Delsarte–Yudin and Cohn–Woo three-point bounds for 43 particles on the sphere S¹⁵ with the logarithmic repulsion −ln r

N = 43 classical particles lie on the unit sphere in ℝ¹⁶, and r is the chord between two. The energy E sums −ln r over all 903 pairs, and E₀ is its minimum.

Bounds are rounded outwards (lower ones down, upper ones up). The percentages that pairs and triples leave or close come from the printed bounds.

With t = x·y = 1 − r²/2, a pair has f(t) = −½ ln(2 − 2t). The zonal polynomials of S¹⁵ are P₁ = t, P₂ = (16t² − 1)/15, P₃ = (6t³ − t)/5, P₄ = (120t⁴ − 36t² + 1)/85, … By the addition theorem, each structure factor S_k = 1 + (2/43) Σ_pairs P_k(t) is a sum of squares. For h = Σ c_k P_k,
E = 924.5 c₀ − 21.5 h(1) + Σ_pairs (f − h) + 21.5 Σ_(k≥1) c_k S_k,
so E₀ ≥ 924.5 c₀ − 21.5 h(1) if h ≤ f and c₁, c₂, … ≥ 0.

Where should h touch f? The uniform moments are ⟨t^j⟩ = 0, 1/16, 0, 1/96, … If S₁ to S_m vanished, a particle's 42 partners would have Σ t^j = 43⟨t^j⟩ − 1 = −1, 27/16, −1, −53/96, … up to j = m. Rule m, the Gauss or Radau quadrature for these sums, puts w partners at each root t of a polynomial. As f's derivatives are nonnegative, its Hermite interpolant there is an h ≤ f. Each has c_k ≥ 0, and proves E₀ ≥ 21.5 Σ w f. The last column is the rule's own 1 + Σ w P_(m+1)(t), which no real configuration can make negative. All entries are calculated from the unrounded t and w.
m | polynomial | t (w) | f(t) | lower bound | S_(m+1)
1 | 42t + 1 | −0.024 (42) | −0.3583 | −323.58 | −1.8
2 | (t + 1)(656t − 11) | −1 (1.68), 0.017 (40.32) | −0.6931, −0.3381 | −318.12 | −0.81
3 | 416t² + 240t − 11 | −0.620 (4.22), 0.043 (37.78) | −0.5877, −0.3248 | −317.097 | 1.7
At m = 4, the rule has a root outside (−1, 1). Rule 3 has S₅ = 1.1, S₆ = 0.86, S₇ = 1.0, S₈ = 1.0, S₉ = 1.0, and nothing negative up to k = 16, so by duality those degrees add nothing.

For an explicit h of degree 3, round the nodes to −0.6, −0.6, 0, 0 (doubled where h is tangent). Calculated unrounded and shown to 6 decimals, f's divided differences are
order 0: −0.581575, −0.581575, −0.346574, −0.346574
order 1: 0.3125, 0.39167, 0.5
order 2: 0.131949, 0.180551
order 3: 0.081002
h = −0.581575 + 0.3125(t + 0.6) + 0.131949(t + 0.6)² + 0.081002(t + 0.6)²t
= −0.346574 + 0.5t + 0.229152t² + 0.081002t³
= −0.332252 + 0.5135 P₁ + 0.21483 P₂ + 0.067501 P₃.
Here f − h = (t + 0.6)²t² f⁽⁴⁾(ξ)/24 ≥ 0, h(1) = 0.46358 and E₀ ≥ −317.14.

Could real particles follow rule 3? Call its shells A, B. The polynomials ℓ_a = Σ ℓ_ak P_k that are 1 on shell a and 0 on the others are 0.0644 − 1.5099 P₁, 0.9356 + 1.5099 P₁. Sums of their products would be uniform averages, so a pair in shell c, at t, would carry 43 Σ ℓ_ak ℓ_bk P_k(t)/n_k − ℓ_a(1)δ_bc − ℓ_b(1)δ_ac triangles with the other sides a and b, where n_k = 1, 16 counts harmonics. The table uses the unrounded t and ℓ.
ab on c | Gram determinant | count
AA on A | −0.627 | −0.727
AB on A | 0.263 | 3.943
BB on A | 0.61 | 33.84
AA on B | 0.263 | 0.44
AB on B | 0.61 | 3.776
BB on B | 0.995 | 33.007
The count is negative for AA on A. About one particle, each of its B partners would see others at azimuthal cosines −0.623 (×3.776), 0.041 (×33.007), so (from the unrounded values) their structure factors on S¹⁴ would start 0, 0, 0.11, 1.62, 1.07, 0.84.

For three distinct particles x, y, z let u = x·y, v = x·z, p = y·z − uv and q = (1 − u²)(1 − v²). The zonal polynomials of the azimuths about x become Q₀ = 1, Q₁ = p, Q₂ = (15p² − q)/14, Q₃ = (17p³ − 3pq)/14, Q₄ = (323p⁴ − 102p²q + 3q²)/224, Q₅ = (399p⁵ − 190p³q + 15pq²)/224, … Averaged over triples, M_k[i, j] = 41⟨u^i v^j Q_k⟩ + ⟨u^(i+j) (1 − u²)^k⟩ is positive semidefinite, by the same addition theorem, and the Gram determinant requires q ≥ p². A semidefinite program adds this up to total degree D, and interval arithmetic verifies its bound.
D | moments | nearest shells t (w) with w > 0.06, uncertified | lower bound | seconds
6 | 22 | −1 (0.2), −0.6 (4), 0.02 (22.5), 0.08 (15.4) | −317.052 | 0.1
8 | 40 | −0.73 (2.4), −0.22 (5.3), 0.05 (34.1), 0.44 (0.2) | −316.877 | 0.4
10 | 66 | −1 (0.2), −0.72 (2.1), −0.29 (1.3), −0.01 (29.7), 0.17 (8.7) | −316.8298 | 1.6
12 | 101 | …, −0.91 (0.2), −0.7 (2.4), −0.11 (1.7), 0.004 (33.5), 0.25 (4.1) | −316.8075 | 3.5
14 | 146 | −1 (0.2), −0.71 (2.6), 0 (35.4), 0.25 (3.8) | −316.8071 | 11
16 | 203 | −1 (0.2), −0.71 (2.6), 0 (35.4), 0.25 (3.8) | no gain | 7.4

The best of 1000 numerical descents has, numerically, 7 kinds of site, with t from −1 to 0.334. Its verified energy gives −316.8071 ≤ E₀ ≤ −316.7327. Random positions average −297.41, so the correlation energy (the amount that the upper bound saves) is 19.32. Pairs alone leave 1.9% of the correlation energy. Triples close 12.4% of that at D = 6, 60.4% at D = 8, 73.3% at D = 10, 79.5% at D = 12, 79.6% at D = 14 and 79.6% at D = 16, leaving 0.39%.

At D = 8 the gain over pairs (uncertified) falls to 52% without M₀, 17% without M₁ and 52% without M₂. It stays above 95% without any one of q ≥ p², M₃ and M₄. At D = 14, S₁ to S₅ are 0, 0.0031, 0, 1.9, 0.69 in the relaxed optimum (where 0 means under 10⁻⁴) and 0, 0.0038, 0.00037, 2.0, 0.53 in the trial. On the trial, the certificate's slack comes from penalized triangles (53%), M₂ (27%), pairs off the contacts (10%), M₃ (8%) and smaller terms (2%). No pair's slack can exceed the gap, so interval bounds on it show that a ground state has every r ≥ 0.64.